Closed-form bounds for a C₁₃H₁₁ radical with two hexagons in the Hubbard model

The molecule is C₁₃H₁₁, with the SMILES [CH2]c1c(C=C)ccc2ccccc12. Its 13 carbons, numbered in that order, have one π orbital each, and the 14 bonds are 1–2–3–4–5, 6–7–…–13, 2–13, 3–6 and 8–13. The Hamiltonian is H = −t Σ hᵢⱼ + U Σ nᵢ↑nᵢ↓, where hᵢⱼ = Σσ (c†ᵢσ cⱼσ + h.c.) hops along a bond. Here t = 1 and U = 2, so energies are in units of t.

We bracket E₀, the lowest energy of this finite lattice model with 13 π electrons, from the bond graph and its spectrum. Working figures are rounded, while bounds come from interval arithmetic.

Bounds are rounded outwards (lower ones down, upper ones up), and working figures to the nearest. Gaps and percentages come from the printed bounds.

The graph is bipartite, with the seven atoms 1, 3, 5, 7, 9, 11 and 13 on one sublattice and six on the other, so by Lieb's theorem the ground state has spin 1/2. Its adjacency matrix A has one zero eigenvalue, and the others are ±x, where y = x² solves y⁶ − 14y⁵ + 72y⁴ − 174y³ + 208y² − 116y + 24 = 0. So x = 2.397, 1.848, 1.414, 1.267, 0.807 and 0.765. Dropping the repulsion gives E₀ ≥ −2Σx ≥ −16.996.

Langer and Mattis's bound splits H − 6.5 by spin, into two copies of Tσ + 0.5Σsᵢ(nᵢσ − ½), where Tσ is one spin's hopping and sᵢ = 2nᵢ,−σ − 1 = ±1 is conserved. With s the diagonal matrix of those signs, each is at least −½tr√(A² + 0.25 − 0.5(As + sA)). Changing sign on one sublattice reverses only the last term, so by concavity it can be dropped:
E₀ ≥ 6.5 − tr√(A² + 0.25) ≈ 6.5 − 2(2.449 + 1.914 + 1.500 + 1.362 + 0.949 + 0.914) − 0.5 = −12.176, and the certified bound is E₀ ≥ −12.176.

Counting closed walks avoids the eigenvalues. From tr A² = 28, Jensen's inequality gives E₀ ≥ 6.5 − 13√(28/13 + 0.25) ≥ −13.656. The graph has 14 bonds, 19 two-bond paths, 26 three-bond paths, four three-armed stars and two 6-cycles, so tr A⁴ = 2×14 + 4×19 = 104 and tr A⁶ = 2×14 + 12×19 + 6×26 + 12×4 + 12×2 = 484. The Gauss rule with these moments of y = x² has nodes at the roots of 142y² − 845y + 684, 0.9664 and 4.9843, with weights 9.1580 and 3.8420. It can only overestimate √(y + 0.25), whose fourth derivative is negative, so E₀ ≥ −12.391, which recovers 85% of the 1.480 that Jensen lost.

For upper bounds, let the two spins fill the negative levels of −A with opposite staggered potentials ±Δ. At Δ = 0.3, with ω = √(x² + Δ²), each eigenvalue ±x contributes −x²/ω to the hopping energy and Δ/ω to the total staggered moment.

x | eigenvalues | ω | x²/ω | Δ/ω
2.397 | 2 | 2.416 | 2.378 | 0.124
1.848 | 2 | 1.872 | 1.824 | 0.160
1.414 | 2 | 1.445 | 1.384 | 0.208
1.267 | 2 | 1.302 | 1.233 | 0.230
0.807 | 2 | 0.861 | 0.756 | 0.348
0.765 | 2 | 0.822 | 0.712 | 0.365
0.000 | 1 | 0.300 | 0.000 | 1.000

The hopping energy is −16.574, and the moment per atom is m = 0.2977. Each atom's double occupancy is (1 − mᵢ²)/4, and uneven moments only lower the total, so this spin-density wave's repulsion is at most 6.5(1 − m²) ≈ 5.924, and E₀ ≤ −10.650. A self-consistent unrestricted determinant reaches −10.731, with |n↑ − n↓| = 0.65 (1), 0.48 (5), 0.31 (7), 0.30 (4), 0.28 (3), 0.24 (2), 0.23 (6), 0.17 (9), 0.16 (12), 0.15 (11, 13), 0.14 (10) and 0.12 (8) on the atoms in brackets.

A product of singlets puts the six-electron ground state on the hexagon {2, 3, 6, 7, 8, 13} (at most −5.4094) and the two-electron one on 4–5, 9–10 and 11–12 (1 − √5 = −1.2361 each), and leaves one electron on atom 1. The other five bonds average to zero, so E₀ ≤ −9.117.

With the unrestricted determinant, −12.176 ≤ E₀ ≤ −10.731, a gap of 13% of that state's binding energy from separate atoms. The ground state is also a trial state at any other U′, with energy E₀ + (U′ − 2)D, where D = Σ⟨nᵢ↑nᵢ↓⟩. Langer and Mattis's bound is −16.996 at U′ = 0 and −7.653 at U′ = 5.5, so (−7.653 + 10.731)/3.5 ≤ D ≤ (−10.731 + 16.996)/2. The mean double occupancy D/13 therefore lies between 0.067 and 0.241.